Bounds on the addition energy of a seven-site cluster with 10 bonds in the extended Hubbard model

The seven sites have one orbital each, and the 10 bonds are 1–2–3–4, 1–3, 1–4, 2–4, 2–6, 2–7, 3–5 and 3–6. The Hamiltonian is H = −t Σ hᵢⱼ + U Σ nᵢ↑nᵢ↓ + V Σ (nᵢ − 1)(nⱼ − 1), where hᵢⱼ = Σσ (c†ᵢσ cⱼσ + h.c.) hops along a bond. Here t = 1, U = 2 and V = 1 on the bonds, so energies are in units of t.

E(N) is the lowest energy of this finite lattice model with N electrons and any spin. We bound Δ = E(9) + E(7) − 2E(8).

Bounds are rounded outwards (lower ones down, upper ones up). Differences and percentages come from the printed numbers.

The one-electron levels are −3.4774, −0.6180, −0.4481, 0, 1, 1.6180 and 1.9254, so eight free electrons close a shell below a gap of 1.0000. Site by site, the frontier orbitals are (0, 0, 0, 0, 0.58, −0.58, 0.58) at 0 and (0.71, 0, 0, −0.71, 0, 0, 0) at 1. The interaction alone is least for occupations such as 1111111, 2111111 and 2101221, with 7, 8 and 9 electrons.

energy | N = 7 | N = 8 | N = 9 | second difference
free electrons | −9.0870 | −9.0870 | −8.0870 | 1.0000
least interaction energy | 0 | 2 | 3 | −1
best determinant found (upper bounds) | −6.943 | −5.560 | −3.934 | 0.243
Lanczos vector (upper bounds) | −7.143 | −5.715 | −3.997 | 0.290

The Lanczos vectors have spins 1/2, 0 and 1/2. To prove Δ > 0, lower bounds on E(7) and E(9) must add up to more than 2×(−5.715) = −11.430. For each N we minimize ⟨H⟩ over moments for which ⟨A†B⟩ is a positive semidefinite matrix and ⟨A†(Σnᵢ − N)⟩ = 0, averaging over the four permutations of the sites that preserve H, and verify the dual solution in interval arithmetic. For N = 7 and 9 every multiplet has a member with total Sᶻ = ½, so that is fixed too. Rung 0 draws A and B from 1, cᵢσ, nᵢ, nᵢ↑nᵢ↓, cᵢ↑cᵢ↓ and the spins Sᵢ, and each later rung adds a family, all together with adjoints, spin-rotated images and i ↔ j.

rung | added | most moments | seconds | E(7) ≥ | E(8) ≥ | E(9) ≥ | Δ ≥ | Δ ≤
0 | – | 133 | 0.1 | −8.667 | −7.003 | −4.763 | −2.000 | 2.866
1 | nᵢ↓cᵢ↑ on the 7 sites | 187 | 0.2 | −7.930 | −6.609 | −4.592 | −1.092 | 2.078
2 | c†c and cc on all 21 pairs (the D, Q and G conditions) | 735 | 2.6 | −7.173 | −5.753 | −4.004 | 0.253 | 0.366
3 | Sᶻᵢcⱼ↑ + S⁻ᵢcⱼ↓ on the 10 bonds | 892 | 2.8 | −7.169 | −5.746 | −4.002 | 0.259 | 0.352
4 | nᵢcⱼ↑ on the 10 bonds | 1140 | 4.2 | −7.165 | −5.737 | −4.001 | 0.264 | 0.334
5 | c†ⱼ↓cᵢ↑cᵢ↓ on the 10 bonds | 1455 | 7.2 | −7.161 | −5.730 | −4.000 | 0.269 | 0.320
6 | Sᶻᵢcₖ↑ + S⁻ᵢcₖ↓ on the 10 pairs i, k two bonds apart | 2010 | 14 | −7.157 | −5.724 | −3.999 | 0.274 | 0.308

Rung 2 is the first to prove Δ > 0. By the last, eight electrons are favoured over both 7 and 9 for every chemical potential between −5.715 + 7.157 = 1.442 and −3.999 + 5.715 = 1.716. Rung 2 shows that the determinants' 0.243 is too low. The last brackets on the three energies are 0.014, 0.009 and 0.002 wide, which makes that on Δ 0.034 wide, or 12% of the trial states' |Δ|.

Rung 6 gives these bounds when it is told less about the sector.

rung 6 with | E(7) ≥ | E(8) ≥ | E(9) ≥ | Δ ≥ | Δ ≤
no condition on Sᶻ | −7.166 | −5.724 | −4.000 | 0.264 | 0.308
only ⟨Σnᵢ⟩ = N | −7.170 | −5.734 | −4.005 | 0.255 | 0.328

These are some of the last rung's uncertified moments, with the symmetry-averaged trial states' in brackets.

moment | N = 7 | N = 8 | N = 9
⟨n₁⟩ | 0.869 (0.868) | 0.900 (0.897) | 1.338 (1.338)
⟨n₂⟩ | 0.944 (0.943) | 0.863 (0.862) | 0.668 (0.667)
⟨n₅⟩ | 1.143 (1.144) | 1.495 (1.498) | 1.666 (1.667)
⟨n₆⟩ | 1.089 (1.089) | 1.483 (1.486) | 1.656 (1.656)
Σ⟨nᵢ↑nᵢ↓⟩ | 1.364 (1.378) | 2.232 (2.245) | 2.987 (2.990)

Around other electron numbers, rung 6 gives:

N | E(N) ≥ | E(N) ≤ | Δ ≥ | trial Δ | Δ ≤
4 | −7.557 | −7.555 | – | – | –
5 | −7.928 | −7.920 | 0.342 | 0.370 | 0.386
6 | −7.941 | −7.915 | 0.745 | 0.767 | 0.819
7 | −7.157 | −7.143 | 0.621 | 0.656 | 0.684
8 | −5.724 | −5.715 | 0.274 | 0.290 | 0.308
9 | −3.999 | −3.997 | 1.007 | 1.017 | 1.021
10 | −1.263 | −1.262 | 1.896 | 1.899 | 1.901
11 | 3.371 | 3.372 | 0.840 | 0.842 | 0.844
12 | 8.847 | 8.848 | – | – | –